The second Fᵉ level of three bosons on a centre of charge 6, by projecting the repulsion

Three identical spinless bosons of unit mass and charge −1 move around a fixed charge Z = 6. In the continuum and in atomic units, H = Σᵢ(pᵢ²/2 − 6/rᵢ) + Σᵢ<ⱼ 1/rᵢⱼ. The sector Fᵉ has L = 3 and even parity, with multiplets at E₁ ≤ E₂ ≤ …. Enclose E₂.

Bounds and ranges are rounded outwards (lower ends down, upper ends up), with the blocks' levels rounded down. The shares kept and each step's gap come from the printed numbers.

Without repulsion the orbitals lie at −18/n², and Fᵉ begins with 1s2p4f at −23.625; 1s2p5f at −23.22; 1s2p6f at −23. So E₂ ≥ −23.22. As Z → ∞ the second level becomes 1s2p5f. The hydrogenic Slater integrals of 1s2p5f, in units of Z, are F⁰ = 59/243, G¹ = 112/2187 for 1s2p; F⁰ = 0.04000, G³ = 1.160×10⁻⁵ for 1s5f; F⁰ = 0.03985, F² = 0.004775, G² = 0.001879, G⁴ = 0.001238 for 2p5f.

For a projector P on pair functions, Cauchy–Schwarz gives 1/r₁₂ ≥ P(P r₁₂ P)⁻¹P (Bazley). With a single function this replaces ⟨1/r₁₂⟩ by 1/⟨r₁₂⟩. At Z = 6 the three pairs of 1s2p5f Fᵉ are:
pair | number | ⟨1/r₁₂⟩ | ⟨r₁₂⟩ | share kept
1s2p P° | 1 | F⁰ + G¹/3 = 1.559 | 0.8514 | 75%
1s5f F° | 1 | F⁰ + G³/7 = 0.2400 | 5.257 | 79%
2p5f Fᵉ | 1 | F⁰ − F²/5 − 3G²/35 + G⁴/21 = 0.2328 | 5.329 | 81%
Summed over pairs, that keeps 1.55 of a repulsion of 2.03.

Let P cover all pairs from 1s, 2p, 4f–5f, so that a boson outside this set feels no repulsion. Lower all omitted orbitals of each l to the first of them, written for instance ≥3d (Fox). This comparison Hamiltonian splits into blocks. The inner block, with all three in the set, has three states, starting at −21.835 and −21.581. The others have infinitely degenerate levels. Here are the lowest few, one for each symmetry of the core, which is named by its largest component:
1s + ≥3d, ≥3d: −18.000 − 18/9 − 18/9 ≥ −22.000
1s2p P° + ≥6f: −21.326 − 18/36 ≥ −21.826
1s4f F° + ≥3p: −18.789 − 18/9 ≥ −20.789
The first undercuts −21.581, so E₂ ≥ −22.000.

Next we add hydrogenic shells or compact orbitals r^(l+j) exp(−4.8r), j = 0, 1, …, whose one-boson levels are also replaced by lower bounds. Compact (1,1) means one s and one p in all. At each step E₂ lies above the lesser of the two block columns, and below full CI in the same orbitals, all verified in interval arithmetic. Gaps are relative to 1.804, the best CI energy's rise above −23.22, and times leave out the integrals and the other moves.
step | added | states | inner block's second level | lowest other block | CI | gap | seconds | other moves tried, and their gaps
1 | 1s, 2p, 4f–5f | 3 | −21.581 | 1s + ≥3d, ≥3d at −22.000 | −21.073 | 51% | 0.09 | –
2 | 3d, 6f–7f | 62 | −21.648 | P° + ≥8f at −21.605 | −21.262 | 21% | 0.05 | compact (1,1): 46%
3 | compact (1,1) | 95 | −21.533 | P° + ≥8f at −21.489 | −21.360 | 9.6% | 0.05 | 3p, 8f: 14%
4 | compact (2,2,1) | 229 | −21.457 | P° + ≥8f at −21.413 | −21.402 | 3.0% | 0.1 | 3p, 8f: 6.3%
5 | compact (3,3,2,1) | 559 | −21.443 | P° + ≥8f at −21.399 | −21.412 | 1.7% | 0.2 | 3p, 8f: 2.3%
6 | compact (5,4,3,2) | 1158 | −21.436 | P° + ≥8f at −21.392 | −21.415 | 1.2% | 0.2 | 3p, 8f: 1.6%
7 | compact (7,6,5,4,3) | 4941 | −21.429 | P° + ≥8f at −21.386 | −21.416 | 0.72% | 0.6 | 3p, 8f: 1.2%
8 | 3p, 8f | 6105 | −21.429 | P° + ≥9f at −21.327 | −21.416 | 0.72% | 0.9 | –
Step 2 moves the limiting block's ≥3d to ≥4d for two bosons, worth 18(1/9 − 1/16 + 1/9 − 1/16) = 1.75, and the bound, now set by the inner block, gains 0.352. Thus −21.429 ≤ E₂ ≤ −21.416, from step 8.

These diagnostics are uncertified, and use unrounded values. The last CI state's repulsion of 1.58 comes mainly from the pair symmetries below. The fourth column is the share that the projection misses in each step's own CI state. The last is how far the second inner level, whichever state that then is, falls if this symmetry's repulsion is dropped.
symmetry | pairs | repulsion | missed at steps 1–8 | fall
P° | 1.00 | 1.26 | 25%, 24%, 5.6%, 2.7%, 1.7%, 1.3%, 0.83%, 0.83% | 1.39
F° | 1.00 | 0.162 | 18%, 0.50%, 0.48%, 0.49%, 0.26%, 0.18%, 0.061%, 0.054% | 0.184
Fᵉ | 1.00 | 0.159 | 17%, 1.2%, 1.3%, 1.2%, 1.1%, 1.1%, 0.49%, 0.49% | 0.176
In all 0.011 is missed, 92% of it in P° pairs, against a last gap of 0.013. Traces aside, the CI state (in brackets, the inner block's) has 1.000 (1.000) s, 1.000 (1.000) p and 1.000 (1.000) f bosons, and in unscreened orbitals it includes 53% (52%) 1s2p6f, 30% (31%) 1s2p5f, 12% (12%) 1s2p4f and 1.9% (1.8%) 1s3p6f.

A core with L = 0 and even parity can't couple with a free boson to Fᵉ. The Fᵉ continuum starts at the lowest P° level of two bosons, which a separate calculation puts in [−21.094, −21.093]. So E₂ is bound by 0.322 to 0.336. Step 8's other eigenvalues put E₁ in [−21.613, −21.599]. With the inner block's next level in place of its second, the lower bound on E₃ first clears −21.416 at step 4, with −21.413, and reaches −21.329 at step 8, which proves E₃ − E₂ ≥ 0.087.

Beyond first order, Δ = E₂ + (129/200)Z² − 0.33866Z lies in [−0.241, −0.227]. Projection and CI at other charges give:
Z = 4 (1s, 2p–3p, 3d, 4f–10f + 25 compact): E₂ in [−9.1970, −9.1917], Δ in [−0.2317, −0.2263]
Z = 10 (1s, 2p–4p, 4f–8f + 25 compact): E₂ in [−61.372, −61.341], Δ in [−0.259, −0.227]